Weighted clusters for the SU(3) Heisenberg model on the staggered dimer square lattice, J = (1, 0.6, 0.8)

SU(3) spins, each with three colours, sit on the infinite staggered dimer square lattice. Its 2D cell has two sites (A1, A2), and A2(−1,1) is A2 shifted by (−1,1) cells. Each cell's four bonds form three symmetry classes:
class 1, J₁ = 1: A1–A2 (making dimers)
class 2, J₂ = 0.6: A1–A2(−1,1) (making dimers)
class 3, J₃ = 0.8: A1–A2(−1,0), A1–A2(0,1) (making chains)
H = Σ J Pᵢⱼ counts each bond once. Pᵢⱼ swaps two sites' colours. Bound the ground-state energy per site, e.

Bounds are rounded outwards (lower ones down, upper ones up). Unless stated otherwise, gaps and percentages come from the printed numbers.

Let p₁, p₂, p₃ be the means of ⟨P⟩ over each class. Then e = 0.5 p₁ + 0.3 p₂ + 0.8 p₃. The contents of Young diagrams with at most three rows show p₁ ≥ −1 on a bond, p₁ + 2p₃ ≥ −2 on a three-arm star (A1, A2, A2(−1,0), A2(0,1)) and p₁ + p₂ + 2p₃ ≥ −2 on a four-arm star (A1, A2, A2(−1,0), A2(0,1), A2(−1,1)). Multiplying by 0.1, 0.1 and 0.3 and summing gives e ≥ −0.9000.

Any state bounds e from above. These repeat a unit along the given cell vectors, perhaps with commuting or disjoint gates on top, so that interval arithmetic can evaluate them on the infinite lattice.
optimized unit | repeated by | e ≤
two unentangled spins | (1,0) (0,1) | 10⁻⁶
two 10-site clusters | (3,−2) (2,2) | −0.3960
two 10-site clusters joined by five 3-site and one 2-site gate | (3,−2) (2,2) | −0.4454

For Anderson's cluster bound, spread one cell's total couplings, 1 for p₁, 0.6 for p₂ and 1.6 for p₃, over the matching terms in a cluster, to make an operator W. Averaged over its symmetry copies, ⟨W⟩ = 2e in the ground state, so e ≥ λ/2 for its lowest eigenvalue λ. The weights can be tuned, and other terms added with weights that cancel over equivalent places, since neither changes that average. These are five of 37 clusters tried with tuned weights, each the best trade-off of bound and simplicity in its size range, except III, picked as a weaker contrast:
I, a class-1 bond with four of its six neighbours: A1, A2, A1(1,0), A1(0,−1), A2(−1,0), A2(0,1)
II, a class-2 bond with its six neighbours: A1, A2(−1,1), A2, A1(−1,1), A1(−1,0), A1(0,1), A2(−1,0), A2(0,1)
III, a class-2 bond with two of its six neighbours and four further sites: A1, A2(−1,1), A2, A1(−1,1), A1(1,0), A1(0,−1), A2(−2,1), A2(−1,2)
IV, A1 with its four neighbours and four further sites: A1, A2(−1,1), A2, A2(−1,0), A2(0,1), A1(−1,0), A1(0,1), A1(1,0), A1(0,−1)
V, A1 with its four neighbours and six further sites: A1, A2(−1,1), A2, A2(−1,0), A2(0,1), A1(−1,0), A1(0,1), A1(1,0), A1(0,−1), A1(1,1), A1(−1,−1)

The table has certified lower bounds on e, with the number of free weights in brackets. The gap is from a row's best bound to the best trial state's energy, relative to 0.9787, that state's depth below the infinite-temperature energy 8/15.
cluster | sites | bonds by class | equal weights | tuned weights | added pair terms | added three-site terms | gap | seconds
I | 6 | 1+2+4 | −0.8243 | none free | none free | none free | 39% | <0.1
II | 8 | 4+1+4 | −0.7612 | −0.7581 (1) | −0.7460 (2) | −0.7388 (4) | 30% | 0.6
III | 8 | 2+1+4 | −1.0708 | none free | none free | none free | 64% | 0.1
IV | 9 | 3+3+6 | −0.8324 | −0.7446 (4) | −0.7326 (10) | −0.7158 (30) | 28% | 3
V | 11 | 3+3+8 | −0.7855 | −0.7123 (5) | −0.7065 (17) | not run | 27% | 13
On V, tuned weights close 22% of the gap from −0.7855 and added pair terms 1.7%. The 6 sites of I beat the 8 of III by 0.2465.

Number the sites of V from 1 to 11. Each row's terms share its weight evenly.
for | terms | equal weight | mean in a ground state of that W | tuned weight
p₁ | 1–3 | 1/3 | −0.585 | 0.74
p₁ | 4–6, 5–7 | 2/3 | −0.853 | 0.26
p₂ | 1–2 | 0.2 | −0.673 | 0.31
p₂ | 4–9, 5–8 | 0.4 | −0.283 | 0.29
p₃ | 1–4, 1–5 | 0.4 | 0.116 | 0.82
p₃ | 2–6, 2–7 | 0.4 | −0.272 | 0.18
p₃ | 3–8, 3–9 | 0.4 | −0.568 | 0.46
p₃ | 4–11, 5–10 | 0.4 | −0.675 | 0.14
Equal weights let p₃ be −0.675 on 4–11 but 0.116 on the equivalent 1–4. Tuning gives these two terms the weights 0.070 and 0.41, and both means become −0.127 in a mixture of the tuned W's lowest states. For the Young diagrams [5,3,3], [4,4,3], [5,4,2], [6,3,2], [5,5,1], W's lowest levels are −1.4247, −1.4247, −1.3415, −1.3215, −1.1955, and no other sector goes below the least of them. With these rounded weights, interval Cholesky factorization proves W ≥ −1.4248, so e ≥ −0.7124. The table's −0.7123 comes from a separate certificate, with the weights tuned to seven decimals.

That optimum still tells apart operators that the lattice makes equivalent. Added terms equalize the sets (a), (b) and (c) in turn, each the best of up to four tried, using nine of the twelve further free weights.
set | added terms | mean just before its turn | weight
(a) | P on 2–3 | −0.633 | 0.107
(a) | P on 6–9, 7–8 | −0.775 | −0.107
(b) | P on 1–6, 1–7 | 0.428 | 0.059
(b) | P on 1–8, 1–9 | 0.425 | 0.032
(b) | P on 2–4, 2–5 | 0.477 | 0.033
(b) | P on 3–4, 3–5 | 0.386 | −0.011
(b) | P on 6–11, 7–10 | 0.162 | −0.068
(b) | P on 8–10, 9–11 | 0.542 | −0.045
(c) | P on 1–10, 1–11 | 0.341 | 0.017
(c) | P on 4–5 | 0.309 | −0.006
(c) | P on 6–7 | 0.193 | −0.003
(c) | P on 8–9 | 0.136 | −0.008
The eight earlier weights are now 0.639, 0.361, 0.346, 0.254, 0.825, 0.262, 0.371, 0.142. With this rounding, W ≥ −1.4131, so e ≥ −0.7066, a gain of 0.0058. With unrounded weights, the three steps bring 39%, 49% and 12% of the gain. The table's −0.7065 comes from a separate certificate, with all 17 free weights tuned to seven decimals.

The best lower bound is the table's entry for V with added pair terms, whose certificate isn't printed. So −0.7065 ≤ e ≤ −0.4454, which is 0.4454 to 0.7065 below the unentangled state's 0. Diagonalizing 10 sites with periods (2,−1) (1,2) gives an uncertified −0.4905.
uncertified mean | optimum of cluster V | best trial state | difference × coefficient in e
p₁ | −0.7818 | −0.6559 | 0.0630
p₂ | −0.7196 | 0.0736 | 0.2380
p₃ | −0.1246 | −0.1745 | −0.0399
The last column adds up to 0.2611, which is cluster V's gap.

Retuning cluster IV, without added terms, at other values of J₃ gives these bounds, beside its uncertified means:
J₃ | e ≥ | p₁ | p₂ | p₃
0.2 | −0.7448 | −0.99 | −0.99 | 0.22
0.4 | −0.7125 | −0.94 | −0.94 | 0.11
0.6 | −0.7035 | −0.87 | −0.84 | −0.02
1 | −0.8932 | −0.20 | 0.09 | −0.82
1.2 | −1.0644 | −0.08 | 0.13 | −0.88
1.6 | −1.4306 | 0.04 | 0.17 | −0.94
Used as a trial state at another J₃, the original ground state has energy e + (p₃)(J₃ − 0.8), which can't be below that row's bound. Since e ≤ −0.4454, J₃ = 0.2 gives p₃ ≤ (−0.7448 + 0.4454)/(−0.6) ≤ 0.499.